Three spin-½ fermions in a lattice of five wells, in one dimension

Three spin-½ fermions (ħ = m = 1) move in the continuum between hard walls at x = ±10, in the potential v(x) = −0.5 cos(πx/2). They have the Rydberg-dressed repulsion w(r) = 2/[1 + (r/2)⁶]. E is the lowest doublet, and E′ the lowest quartet.

Bounds, including those on one-particle levels, are rounded outwards (lower ones down, upper ones up). Gaps come from the printed numbers.

The lowest one-particle levels are:
orbital | free wavenumber | energy to first order in v | certified at least
1 | (1/20)π | 0.012 + 0 | −0.086
2 | (1/10)π | 0.049 + 0 | −0.060
3 | (3/20)π | 0.111 + 0 | −0.022
4 | (1/5)π | 0.197 + 0 | 0.017
5 | (1/4)π | 0.308 − 0.250 | 0.035
Dropping w gives E ≥ −2 × 0.086 − 0.060 = −0.232.

A preliminary trial state gives E ≤ −0.09. Bazley's inequality w ≥ P[P(w + c)⁻¹P]⁻¹P − c holds for any projection P and shift c > 0. If P keeps the orbital products with energy under the cutoff −0.09 + 3c, all others stay at or above −0.09, and a finite matrix gives the bound. Projected singly, the pairs in the orbitals (1,1,2), even or odd under exchange, would trade means for harmonic means:
pair | number | ⟨w⟩ | 1/⟨1/(w + 0.15)⟩ − 0.15
(1,1) even | 1 | 0.612 | 0.105
(1,2) odd | 1.5 | 0.418 − 0.380 ≈ 0.038 | 0.012
(1,2) even | 0.5 | 0.418 + 0.380 ≈ 0.798 | 0.159
First order is about −0.232 + 0.612 + 1.5 × 0.038 + 0.5 × 0.798 ≈ 0.836. The cutoff 0.36 keeps 40 doublets and gives −0.117. That matrix's lowest state has the opposite parity to the best trial state, whose main configurations in the first eight orbitals have these uncertified weights.
orbitals | energy | in the best trial state
(1,1,2) | −2 × 0.086 − 0.060 = −0.232 | 0.1950
(1,2,3) | −0.086 − 0.060 − 0.022 = −0.168 | 0.1632
(2,3,3) | −0.060 − 2 × 0.022 = −0.104 | 0.1561
(1,1,4) | −2 × 0.086 + 0.017 = −0.155 | 0.1193
(1,3,4) | −0.086 − 0.022 + 0.017 = −0.091 | 0.1118
(1,2,5) | −0.086 − 0.060 + 0.035 = −0.111 | 0.0900
(3,3,4) | −2 × 0.022 + 0.017 = −0.027 | 0.0663
all others | – | 0.0983

Rayleigh–Ritz gives upper bounds, and gaps are relative to w's effect, 0.133.
c | cutoff | states | lower | upper | gap | time
0.15 | 0.36 | 40 | −0.117 | −0.088 | 22% | 30 ms
0.3 | 0.81 | 105 | −0.1039 | −0.0966 | 5.5% | 40 ms
0.7 | 2.01 | 327 | −0.1002 | −0.0988 | 1.1% | 80 ms
1.5 | 4.41 | 1062 | −0.09936 | −0.09921 | 0.11% | 0.57 s
At the fixed cutoff 2.01, c = 0.035 gives −0.10311, c = 0.35 gives −0.10075, c = 0.7 gives −0.10018 and c = 0.77 gives only the omitted states' 2.01 − 3 × 0.77 = −0.3. Altogether −0.09936 ≤ E ≤ −0.09921.

The same method encloses the other state.
state | bound without w | main orbitals and weight | lower | upper | minus E
lowest quartet | −0.168 | (1,2,3), 65% | −0.0991683 | −0.0991588 | [0.0000417, 0.0002012]

Other repulsions give:
w | E | E′ − E (≥ 0 by Lieb–Mattis)
0.2/[1 + (r/2)⁶] | [−0.16985, −0.16975] | [0.01750, 0.01762]
0.5/[1 + (r/2)⁶] | [−0.14072, −0.14043] | [0.00442, 0.00478]
1/[1 + (r/2)⁶] | [−0.11962, −0.11911] | [0.00069, 0.00133]
3/[1 + (r/2)⁶] | [−0.08906, −0.08850] | [0, 0.00048]